The ground-state spin of Fe₈ as a sulfide-bridged singly bridged double cubane

Sites 1, 6, 7, 8 are Fe³⁺ (s = 5/2); sites 2, 3, 4, 5 are Fe²⁺ (s = 2). H = Σ J Sᵢ·Sⱼ over 13 bonds (model values, cm⁻¹):
J = 400 on 6–7, 6–8, 7–8
J = 150 on 2–3, 2–4, 3–4
J = 100 on 1–2, 1–3, 1–4, 5–6, 5–7, 5–8
J = 50 on 4–5
Without diagonalizing, which total spin from 0 to 18 has the least energy E(S)? M is the total Sᶻ.

Bounds are rounded outwards (lower ones down, upper ones up). Differences and the percentage come from the printed bounds.

Lieb–Mattis fails on the loop 1–2–3–1, with its 3 antiferromagnetic bonds. A best collinear state turns 2, 3, 5, 6 down and frustrates 1–4, 2–3, 5–6, 7–8, for an energy −12500 + 2×4100 = −4300 and |M| = 1. Others tie with it at |M| = 0.

S(A) sums the spins on the sites A, and a ⊗ b → c gives the sizes of two spins and of their sum. In a coupled state Sᵢ acts as gᵢS(A) (projection theorem), with g = 1 at first. Joining A to B adds the energy K times the product S(A)·S(B), where K = Σ J gᵢgⱼ over the bonds between them:
  S₂ with S₃, 2 ⊗ 2 → 0: product (0 − 6 − 6)/2 = −6, K = 150, energy −900.
  S₇ with S₈, 5/2 ⊗ 5/2 → 3: product (12 − 8.75 − 8.75)/2 = −2.75, K = 400, energy −1100; g scales by 1/2 and 1/2.
  S₆ with S(7,8), 5/2 ⊗ 3 → 1/2: product (0.75 − 8.75 − 12)/2 = −10, K = 2×400×(1/2) = 400, energy −4000; g scales by (8.75 − 10)/0.75 = −5/3 and 8/3.
  S₅ with S(6,7,8), 2 ⊗ 1/2 → 3/2: product (3.75 − 6 − 0.75)/2 = −1.5, K = 100×(−5/3) + 2×100×(4/3) = 100, energy −150; g scales by (6 − 1.5)/3.75 = 6/5 and −1/5.
  S₁ with S(5,6,7,8), 5/2 ⊗ 3/2 → 4: product (20 − 8.75 − 3.75)/2 = 3.75, K = 0, energy 0; g scales by (8.75 + 3.75)/20 = 5/8 and 3/8.
  S(1,5,6,7,8) with S₄, 4 ⊗ 2 → 2: product (6 − 20 − 6)/2 = −10, K = 100×(5/8) + 50×(9/20) = 85, energy −850.
So min E ≤ −900 − 1100 − 4000 − 150 − 850 = −7000, with S = 2 carried by S(1,4…8). A matrix-product state certifies E(1) ≤ −7011.4. Any sector with a lower bound above that is out.

Split H − 250M into solvable pieces, whose minima add up to a lower bound. M′ is a piece's own M:
  50 S₄·S₅ is least at 2 ⊗ 2 → 0: 50×(−6) = −300
  25 S(2,3,4)² is least at spin 0: 25×0 = 0
  150 S(6,7,8)² is least at spin 1/2: 150×0.75 = 112.5
  50 S(1,2,3,4)² − 250M′ is least at spin 3/2: 50×3.75 − 250×(3/2) = −187.5
  50 S(5,6,7,8)² − 250M′ is least at spin 3/2: 50×3.75 − 250×(3/2) = −187.5
Bonds in several pieces get their full J: 100 + 50 = 150 on 2–3, 2–4; 300 + 100 = 400 on 6–7. The pieces' fields total 250 on every site. Subtract the squares' s(s+1) terms, 7337.5. The sum is −300 + 112.5 − 187.5 − 187.5 − 7337.5 = −7900, so at M = S, E(S) ≥ −7900 + 250S. That reaches −7011.4 at S ≈ 3.55, and excludes S ≥ 4.

A moment bound minimizes ⟨H⟩ requiring only ⟨O†O⟩ ≥ 0 for spin polynomials O of a given degree (at degree 3, scalars and vectors on connected sites), and that S² acts as S(S+1) in the moments used. Optimality adds two facts about a sector's lowest state: ⟨[H, Sᵢ·Sⱼ×Sₖ]⟩ = 0, and ⟨[O, [H, O]]⟩ ≥ 0 for O = Σ c Sᵢ·Sⱼ. Certified bounds on E(S) (costs are for S = 1):
S | multiplets | degree 1 (12 moments, <0.1 s) ≥ | degree 2 (116, <0.1 s) ≥ | + optimality (116, 0.1 s) ≥ | + degree 3 (387, 0.3 s) ≥ | trial ≤
0 | 1650 | −7227.2 | −6990.6 | −6990.4 | −6989.4 | −6989.3
1 | 4735 | −7266.7 | −7037.3 | −7036.5 | −7030.6 | −7011.4
2 | 7221 | −7266.7 | −7036.6 | −7035.0 | −7026.2 | −7011.0
3 | 8844 | −7244.3 | −7011.6 | −7011.3 | −7009.9 | −6952.4
The spins not listed are already excluded.

Degree 1 removes none; degree 2 removes S = 0; optimality removes S = 3; degree 3 removes none. E(1) is enclosed to 19.2 cm⁻¹ (0.27% of 7011.4). The bounds don't decide between S = 1 and 2. The trial energy for S = 2 is 0.4 cm⁻¹ above that for 1, and E(2) is enclosed to 15.2.

Uncertified mean ⟨Sᶻᵢ⟩ at M = S = 1 in the last relaxation (trial state in brackets): −0.95 (0.37) on {1}, 0.74 (0.26) on {2,3}, −0.86 (−0.76) on {4}, 1.43 (1.07) on {5}, −0.03 (−0.06) on {6,7,8}. Over all sites they add up to M, apart from rounding.